A one-dimensional mixture of two Bose gases and one Fermi gas with contact repulsion

Spinless particles fill an infinite line, with ħ = 1, total density 1 and pair potentials λc δ(x − x′). We bound the ground-state energy per particle, E, at λ = 0.02, 0.2, 1 and 2.

Species | Density | Mass | c with A | c with B | c with C
A (boson) | 0.3 | 1 | 3 | 2 | 0
B (boson) | 0.1 | 2 | 2 | 2 | 3
C (fermion) | 0.6 | 1 | 0 | 3 | –

Bounds on E and e(γ) are rounded outwards (lower ones down, upper ones up). Gaps come from the printed numbers.

A Lieb–Liniger gas of density n, inverse mass μ and coupling g has the energy density μn³e(γ)/2, with γ = g/(μn). Here e rises from γ at weak coupling to π²/3, and is enclosed from its integral equation, at the unrounded γ. The lowest state of any symmetry is bosonic, so this is a lower bound for any set of species that share μ and g. Split H into such pieces, where the μ's of those that hold a species add to at most its 1/mass, and the g's of those that hold a pair to at most its λc. The pieces' energies add to a lower bound. Like fermions never meet, so their coupling counts as ∞.

λ | Piece | n | μ | g | γ | e(γ) ≥ | Energy
0.02 | AB | 0.4 | 0.5 | 0.04 | 0.200 | 0.16462 | 0.002634
0.02 | A | 0.3 | 0.5 | 0.02 | 0.133 | 0.11382 | 0.000768
0.02 | C | 0.6 | 1 | ∞ | ∞ | 3.2898 | 0.355298
So E ≥ 0.35870. Unused coupling: BC 0.06.
0.2 | AB | 0.4 | 0.5 | 0.4 | 2.00 | 1.0503 | 0.01680
0.2 | A | 0.3 | 0.5 | 0.2 | 1.33 | 0.79234 | 0.00535
0.2 | C | 0.6 | 1 | ∞ | ∞ | 3.2898 | 0.35530
So E ≥ 0.3774. Unused coupling: BC 0.6.
1 | AB | 0.4 | 0.43 | 1.1 | 6.40 | 1.970 | 0.0271
1 | BC | 0.7 | 0.069 | 0.88 | 18.2 | 2.677 | 0.0317
1 | A | 0.3 | 0.57 | 1.9 | 11.1 | 2.383 | 0.0183
1 | B | 0.1 | 0.001 | 0.02 | 200 | 3.225 | 2×10⁻⁶
1 | C | 0.6 | 0.931 | ∞ | ∞ | 3.289 | 0.3307
So E ≥ 0.407. Unused coupling: AB 0.9, BC 2.12.
2 | AB | 0.4 | 0.24 | 0.72 | 7.50 | 2.096 | 0.0161
2 | BC | 0.7 | 0.257 | 3.28 | 18.2 | 2.678 | 0.1180
2 | A | 0.3 | 0.76 | 5.28 | 23.2 | 2.791 | 0.0286
2 | C | 0.6 | 0.743 | ∞ | ∞ | 3.289 | 0.2639
So E ≥ 0.426. Unused coupling: AB 3.28, BC 2.72.

From above, a group of species shares one Lieb–Liniger wavefunction, with μ averaged over its particles and g over its pairs. Groups that overlap are independent, and add the mean field λc n n′ for each two of their species. Separate domains divide the line; n is then the density inside one, and its energy is weighted by its share.

λ | Group | Domain (share) | n | μ | g | γ | e(γ) ≤ | Energy
0.02 | AB | 1 (1) | 0.4 | 0.875 | 0.05125 | 0.146 | 0.124040 | 0.0034731
0.02 | C | 1 (1) | 0.6 | 1 | ∞ | ∞ | 3.28987 | 0.3553060
Mean field adds 0.0036000, so E ≤ 0.36238.
0.2 | AB | 1 (1) | 0.4 | 0.875 | 0.5125 | 1.46 | 0.8477 | 0.02374
0.2 | C | 1 (1) | 0.6 | 1 | ∞ | ∞ | 3.290 | 0.35532
Mean field adds 0.03600, so E ≤ 0.4151.
1 | A | 1 (0.92) | 15/46 | 1 | 3 | 9.20 | 2.251 | 0.0359
1 | C | 1 (0.92) | 15/23 | 1 | ∞ | ∞ | 3.290 | 0.4198
1 | B | 2 (0.08) | 1.25 | 0.5 | 2 | 3.20 | 1.404 | 0.0548
So E ≤ 0.511.
2 | A | 1 (0.91) | 30/91 | 1 | 6 | 18.2 | 2.678 | 0.0437
2 | C | 1 (0.91) | 60/91 | 1 | ∞ | ∞ | 3.290 | 0.4291
2 | B | 2 (0.09) | 10/9 | 0.5 | 4 | 7.20 | 2.065 | 0.0637
So E ≤ 0.537.

Method | λ = 0.02 | λ = 0.2 | λ = 1 | λ = 2
E ≥, pieces of one species (0.02 s per λ) | 0.35766 | 0.3700 | 0.387 | 0.392
E ≥, pieces of up to two species (0.04 s) | 0.35870 | 0.3774 | 0.407 | 0.426
E ≥, pieces of up to three species (0.04 s) | 0.35870 | 0.3774 | 0.407 | 0.426
E ≤, all independent | 0.36247 | 0.4181 | 0.628 | 0.873
E ≤, one group | 1.56269 | 1.5627 | 1.563 | 1.563
E ≤, all apart | 0.47203 | 0.7205 | 1.080 | 1.246
E ≤, best grouping | 0.36238 | 0.4151 | 0.511 | 0.537
best gap/upper bound | 1.0% | 9.1% | 20% | 21%